Weighted cluster bounds for the two-orbital Kanamori model on the square lattice at n = 2

Spin-½ electrons move on an infinite two-dimensional lattice. Each site i also has a second orbital, labelled i′. The bond vectors, in the lattice basis, are (1,0), (0,1). Each site has four bonds.

  H = Σ_bonds [−t T_ij − t′ T_i′j′] + Σ_sites [(U/2) q_i² + (U₂/2) q_i′² + ε′ q_i′ + U′ q_i q_i′ − J_H(2 S_i·S_i′ + (1/2) q_i q_i′ − P_ii′)],

with T_ij = Σ_σ (c†_iσ c_jσ + h.c.), q_i = n_i − 1, S_i the spin at i and P_ij = c†_i↑ c†_i↓ c_j↓ c_j↑ + h.c. Here t = 1, t′ = 0.5, U = 4, U₂ = 4, ε′ = 2, U′ = 3.2 and J_H = 0.4. There are n = 2 electrons per site, and e is the ground-state energy per site. How well do clusters of 2 to 4 sites bound e from below?

Bounds are rounded outwards (lower ones down, upper ones up), and levels are rounded down unless marked “about”. Unless stated otherwise, gaps and percentages come from the printed numbers.

Single bonds. Sharing each site's terms equally among its bonds writes H as a sum of two-site operators h.
  2 per cell: h = −T_12 − 0.5 T_1′2′ + 0.5(q_1² + q_1′² + q_2² + q_2′²) + 0.75(q_1 q_1′ + q_2 q_2′) − 0.2(S_1·S_1′ + S_2·S_2′) + 0.1(P_11′ + P_22′) + 0.5(q_1′ + q_2′). With N = 0 to 8 electrons the lowest levels are 2.5, 0.25, −1.5628, −2.1242, −2.2500, −1.1651, 1.85 − 0.05√949 ≥ 0.3097, 2.25 and 4.5.
A bond holds N = 4 on average, and that level lies on the levels' lower convex hull, so e ≥ 2 × [−2.25] = −4.5000.

Upper bounds come from trial states. Uncorrelated sites, filled at random so as to minimize just the on-site terms, have energy about −1.0396. A Hartree–Fock state with no appreciable local spins and about equal densities on all sites gives e ≤ −1.4453. Separate strips holding 4/5 of the bonds, in matrix-product states of bond dimension 120, give e ≤ −1.3899. A gap is the distance from a lower bound to −1.4453, relative to the energy −1.0396 + 1.4453 = 0.4057 gained over the uncorrelated sites.

Anderson's clusters. Averaging a ground state over the lattice's symmetries keeps its energy and gives equivalent terms equal means. So if a cluster operator h has the same total coefficient, for each type of term, as one cell of H − μ Σ (q_i + q_i′), then e = ⟨h⟩, which is at least the lowest level λ of h over all sectors of particle number and Sᶻ. Each bound has its own best μ, and a cluster's means refer to a mixture of the lowest states of h with the right density. The table gives the lower bound on e when each total is shared equally, and when the shares are optimized. Sites are named by position, so 10 is the site at (1,0).
row | sites | shape | bonds | largest sector | equal weights | optimized | gap | seconds
(a) | 00 01 10 | path | 2 | 400 | −3.4252 | −3.1785 | 427% | 0.2
(b) | 00 01 10 11 | 4-ring | 4 | 4900 | −2.5697 | −2.5697 | 277% | 1
(c) | 00 01 02 11 | star | 3 | 4900 | −3.0291 | −2.5641 | 276% | 7
At equal size, optimized (c) beats (b) despite having fewer bonds.

Number the sites as listed, from 1. Row (a) has bonds 12 13. In its certificate, at μ = 0.8, h is the sum over rows of the coefficient times the average of the operators.
operators | equal share | mean at equal shares (uncertified) | optimized coefficient, rounded
q_i², total 2:
  q_1² | 1/3 | 0.44 | 1.31
  q_2², q_3² | 2/3 | 0.58 | 0.69
q_i′², total 2:
  q_1′² | 1/3 | 0.38 | 1.27
  q_2′², q_3′² | 2/3 | 0.55 | 0.73
q_i q_i′, total 3:
  q_1 q_1′ | 1/3 | −0.10 | 2.03
  q_2 q_2′, q_3 q_3′ | 2/3 | −0.35 | 0.97
S_i·S_i′, total −0.8:
  S_1·S_1′ | 1/3 | 0.02 | −0.59
  S_2·S_2′, S_3·S_3′ | 2/3 | 0.02 | −0.21
P_ii′, total 0.4:
  P_11′ | 1/3 | −0.02 | 0.34
  P_22′, P_33′ | 2/3 | −0.05 | 0.06
q_i′, total 1.2:
  q_1′ | 1/3 | −0.005 | 0.69
  q_2′, q_3′ | 2/3 | −0.49 | 0.51
q_i, total −0.8:
  q_1 | 1/3 | 0.002 | −0.87
  q_2, q_3 | 2/3 | 0.49 | 0.07
The terms that leave no choice add −2(T_12 + T_13)/2 − (T_1′2′ + T_1′3′)/2.
With 0, 1, 2, … electrons the lowest levels are about 6.60, 1.88, −1.13, −2.10, −2.80, −3.157, −3.178, −2.88, −2.20, −0.76, 0.99, 3.25, 7.40. The proved minimum gives e ≥ −3.1785. Equal weights let ⟨q_2⟩ exceed ⟨q_1⟩ by 0.49, and the optimum brings both to about 0.33.

Reweighting (a) gains 0.2467, or 12% of its gap at equal weights. By the unrounded bounds of separate runs, reweighting only q_i′ with q_i gives 77% of that gain, only q_i q_i′ gives 57%, only q_i² with q_i′² gives 29%, only P_ii′ gives 1% and only S_i·S_i′ gives under 1%. Reweighting all but q_i′ with q_i gives 68%, all but q_i q_i′ gives 86%, all but q_i² with q_i′² gives 83%, all but P_ii′ gives 97% and all but S_i·S_i′ gives 99%.

The gap 1.7332 of (a) splits among the terms of H by the difference of their uncertified means:
term | coefficient per site | mean in the bound | in the best trial state | part of the gap
T_ij | −2 | 1.2589 | 0.4619 | 1.594
T_i′j′ | −1 | 1.2087 | 0.4619 | 0.747
q_i² | 2 | 0.4935 | 0.6613 | 0.336
q_i′² | 2 | 0.4495 | 0.6613 | 0.424
q_i q_i′ | 3 | −0.2149 | −0.4896 | −0.824
S_i·S_i′ | −0.8 | 0.0210 | 0.0418 | −0.017
P_ii′ | 0.4 | −0.0328 | −0.1670 | −0.054
q_i′ | 2 | −0.3317 | −0.5680 | −0.473

Result: −2.5641 ≤ e ≤ −1.4453, a gap of 276%. The lower bound comes from row (c), by a separate certificate that is not shown.